A sum of squares for a compass model in a field on a triangle

Each site has a spin ½ with Pauli matrices X, Y, Z, and a string is a product of these. Enclose the lowest eigenvalue E₀ of
  (a) H = 4X₁X₂ + 4Z₁Z₃ + 4Y₂Y₃ − X₁ − X₂ − X₃
  (b) H = Y₁Y₂ + X₁X₃ + Z₂Z₃ − Z₁ − Z₂ − Z₃

Bounds are rounded outwards (lower ones down, upper ones up). Unless stated otherwise, percentages come from the rounded numbers as printed.

(a) Giving each term its own lowest eigenvalue, E₀ ≥ −15. The aim is to write the energy as a constant plus squares A†A, whose means cannot be negative. In A†A, two strings with real coefficients leave a cross term only if they commute, and a relative factor i reverses that. Take
  A₁ = 6 + 3X₁X₂ + 4Z₁Z₃ + 4Y₂Y₃ − X₃
    A₁² = 78 + 36X₁X₂ + 48Z₁Z₃ + 48Y₂Y₃ − 12X₃ − 6X₁X₂X₃
  A₂ = 1 + X₁X₂ − X₁ − X₂
    A₂² = 4 + 4X₁X₂ − 4X₁ − 4X₂
Let W = A₁² + 3A₂², and compare it with the energy term by term:
operator | coefficient in W | in 12H
X₁X₂ | 36 + 3·4 = 48 | 48
Z₁Z₃ | 48 | 48
Y₂Y₃ | 48 | 48
X₁ | 3·(−4) = −12 | −12
X₂ | 3·(−4) = −12 | −12
X₃ | −12 | −12
X₁X₂X₃ | −6 | 0
1 | 78 + 3·4 = 90 | 0
So 12H = W − 90 + 6X₁X₂X₃. As ⟨W⟩ ≥ 0 and no string's mean exceeds 1 in size, E₀ ≥ (−90 − 6)/12 = −8.

For an upper bound, take the state (unnormalized, with Z = 1 on ↑):
  2|↑↑↑⟩ + 4|↑↑↓⟩ − |↑↓↑⟩ + |↑↓↓⟩ − |↓↑↑⟩ + |↓↑↓⟩ − 4|↓↓↑⟩ − 2|↓↓↓⟩ on sites 1, 2 and 3, with ⟨X₁⟩ = ⟨X₂⟩ = 2/11, ⟨X₃⟩ = 7/11, ⟨X₁X₂⟩ = −7/11, ⟨Z₁Z₃⟩ = ⟨Y₂Y₃⟩ = −6/11
This gives ⟨H⟩ = 4·(−7/11) + 4·(−6/11) + 4·(−6/11) − 2/11 − 2/11 − 7/11 = −87/11 ≤ −7.9090.

Hence −8 ≤ E₀ ≤ −7.9090, a gap of 1.2% of the trial energy's depth below the spectrum's mean (at 0). Numerically (uncertified) E₀ ≈ −7.9282, so the lower bound has 79% of the slack. Of the unrounded lower bound's slack in the ground state, in shares rounded to add up, the squares in turn hold 100%, 0%, and the leftover terms 0%.

(b) Term by term, E₀ ≥ −6. Take
  A₁ = 3 − 5Z₁ + 3iX₁Y₂ − 3iY₁X₃
    A₁†A₁ = 52 − 30Z₁ + 30Y₁Y₂ + 30X₁X₃
  A₂ = 1 + Z₂Z₃ − Z₂ − Z₃
    A₂² = 4 + 4Z₂Z₃ − 4Z₂ − 4Z₃
Let W = 2A₁†A₁ + 15A₂²:
operator | in W | in 60H
Y₁Y₂ | 2·30 = 60 | 60
X₁X₃ | 2·30 = 60 | 60
Z₂Z₃ | 15·4 = 60 | 60
Z₁ | 2·(−30) = −60 | −60
Z₂ | 15·(−4) = −60 | −60
Z₃ | 15·(−4) = −60 | −60
1 | 2·52 + 15·4 = 164 | 0
So 60H = W − 164. As ⟨W⟩ ≥ 0, E₀ ≥ −41/15 ≥ −2.7334.

For an upper bound, take the state:
  3|↑↑↑⟩ − |↓↑↓⟩ + |↓↓↑⟩ on sites 1, 2 and 3, with ⟨Z₁⟩ = ⟨Z₂Z₃⟩ = 7/11, ⟨Z₂⟩ = ⟨Z₃⟩ = 9/11, ⟨X₁X₃⟩ = ⟨Y₁Y₂⟩ = −6/11
This gives ⟨H⟩ = −6/11 − 6/11 + 7/11 − 7/11 − 9/11 − 9/11 = −30/11 ≤ −2.7272.

Hence −2.7334 ≤ E₀ ≤ −2.7272, a gap of 0.23% of the trial energy's depth below the spectrum's mean (at 0). Numerically E₀ ≈ −2.73205, so the upper bound has 78% of the slack. The squares hold 100%, 0%.